Temple's bound with a proved gap for a 12-site piece of the square lattice in the Hubbard model

The sites, with one orbital each, lie on a square grid:

 1   2
 3   4   5   6   7
     8   9  10  11
            12

The 15 nearest-neighbour bonds are 1–2, 3–4–5–6–7, 8–9–10–11, 1–3, 2–4, 4–8, 5–9, 6–10, 7–11 and 10–12. The Hamiltonian is H = −t Σ hᵢⱼ + U Σ nᵢ↑nᵢ↓, where hᵢⱼ = Σσ (c†ᵢσ cⱼσ + h.c.) hops along a bond. Here t = 1 and U = 3, so energies are in units of t.

With six electrons and total spin 1, this finite lattice model has 23,166 multiplets, with energies E₀ ≤ E₁ ≤ …. We bound E₀ from both sides, using only products of the Hamiltonian with vectors.

Bounds are rounded outwards: lower ones (including Temple's ρ) down, and upper ones (the mean energies) up. Differences and percentages come from the printed numbers.

Temple's inequality says that a state with mean energy m and variance σ² gives E₀ ≥ m − σ²/(ρ − m), provided that m < ρ ≤ E₁. It follows from ⟨(H − E₀)(H − ρ)⟩ ≥ 0. A Ritz value for E₁ is an upper bound, so it can't serve as ρ. But the repulsion is positive, so no level Eⱼ falls as U grows, and at U = 0 all are known. The one-electron levels are ±2.7834, ±2.1528, ±1.3100, ±0.8499, ±0.4240 and 0 (twice). Listing their occupations from the lowest up, the free triplets begin:

level | occupations | energy
E₀ | 2211 | −12.0323
E₁ | 22101 | −11.6064
E₂ | 2121 | −11.1895
E₃–E₄ | 221001, 2210001 | −11.1824
E₅ | 22011 | −11.1463
E₆ | 21201 | −10.7636
E₇ | 22100001 | −10.7584
E₈ | 2112 | −10.7294
E₉–E₁₀ | 220101, 2201001 | −10.7223
E₁₁ | 1221 | −10.5589
E₁₂–E₁₃ | 212001, 2120001 | −10.3396
E₁₄ | 221000001 | −10.3325
E₁₅–E₁₇ | 21111 | −10.3035
E₁₈ | 22010001 | −10.2983
E₁₉–E₂₀ | 220011, 2200101 | −10.2964
E₂₁ | 12201 | −10.1330
E₂₂ | 1212 | −10.0988
E₂₃ | 21200001 | −9.9156
E₂₄–E₂₉ | 211101, 2111001 | −9.8795
E₃₀ | 21102 | −9.8776
E₃₁–E₃₄ | 2210000001, 220100001, 22001001, … | −9.8724
E₃₅ | 21021 | −9.8434
E₃₆–E₃₇ | 122001, 1220001 | −9.7090

The free E₁ gives ρ = −11.607, but at U = 3 the best trial state has m = −10.574124, which is above it. So start from E₃₆ ≥ −9.709 and raise U in steps, with the start and the steps planned from the numerical low spectrum up to the final U. Eⱼ ≥ x means that at most j levels lie below x, so finding i of them in a window under x leaves at most j − i below the window, there and at all larger U. Residuals verify each value to 10⁻⁴ (1.7 s in all, without the planning).

U | known | eigenvalues found below that | conclusion
0.15 | E₃₆ ≥ −9.709 | −9.7289, −9.7597, −9.7643, −9.7647, −9.7658, −9.7692, −9.7725, −9.7736, −9.7740, −9.7782, −9.7827, −9.8002, −9.8125 | E₂₃ ≥ −9.813
0.4 | E₂₃ ≥ −9.813 | −9.8320, −9.8699, −10.0131, −10.0253, −10.0304, −10.0377, −10.0422, −10.0449, −10.0672, −10.0824, −10.0941 | E₁₂ ≥ −10.095
0.75 | E₁₂ ≥ −10.095 | −10.1113, −10.2233, −10.2422, −10.2434, −10.2795, −10.30994 | E₆ ≥ −10.311
1.4 | E₆ ≥ −10.311 | −10.3353, −10.3548, −10.3737, −10.4266 | E₂ ≥ −10.427
2.3 | E₂ ≥ −10.427 | −10.4463 | E₁ ≥ −10.447

So ρ = −10.447 is valid at U = 3, whereas such a chain from E₂₁ or E₂₃ is estimated to end near −10.52. The trial states are Lanczos vectors grown from the free ground triplet, which has Σ⟨nᵢ↑nᵢ↓⟩ = 0.04555 + 2×0.04085 + 0.11836 + 0.05949 + 0.07333 + 0.04406 + 0.02618 + 0.05625 + 0.14334 + 0.03257 + 0.01564 = 0.69647, and so m ≈ −12.0323 + 3×0.69647. The tridiagonal matrix begins with −9.94, −2.97, −0.24, 1.08, 0.30 on its diagonal and 1.98, 3.06, 5.25, 5.12 beside it. Lehmann's bound is Temple's for the vector of the same Krylov space that makes it highest. Widths are shares of the 0.632 that m gains in all.

Lanczos steps | m ≥ E₀ | σ² | ρ − m | Temple | width | Lehmann | width
0 | −9.942 | 3.91 | −0.505 | no bound | – | no bound | –
1 | −10.4647 | 0.610 | 0.0177 | −45.0 | 5464% | −44.1 | 5322%
2 | −10.5309 | 0.197 | 0.0839 | −12.88 | 372% | −12.35 | 288%
3 | −10.553 | 0.0683 | 0.106 | −11.20 | 102% | −11.00 | 71%
4 | −10.562 | 0.0348 | 0.115 | −10.87 | 49% | −10.74 | 28%
6 | −10.5696 | 0.0119 | 0.1226 | −10.667 | 15% | −10.613 | 6.9%
8 | −10.572 | 0.00504 | 0.125 | −10.613 | 6.5% | −10.587 | 2.4%
10 | −10.5733 | 0.00188 | 0.1263 | −10.589 | 2.5% | −10.5788 | 0.87%
12 | −10.57372 | 0.000860 | 0.12672 | −10.5806 | 1.1% | −10.5760 | 0.36%
15 | −10.57399 | 0.000401 | 0.12699 | −10.5772 | 0.51% | −10.57474 | 0.12%
20 | −10.574124 | 0.000020 | 0.127124 | −10.57429 | 0.026% | −10.574195 | 0.011%

Taking E₀ ≈ −10.574124, after six steps the upper bound is off by 0.0045 and Temple's by 0.093. The inequality allows the admixed states to sit at ρ, 0.127 above E₀, while their typical excitation energy σ²/(m − E₀) is 0.0119/0.0045 ≈ 2.6. The numerical E₁ ≈ −10.216 in place of ρ would narrow Temple's last bracket by a factor of 2.82. Temple's last bound is −10.57429, and Lehmann's best gives −10.574195 ≤ E₀ ≤ −10.574124. This triplet is nondegenerate, with the next at least 0.127124 higher.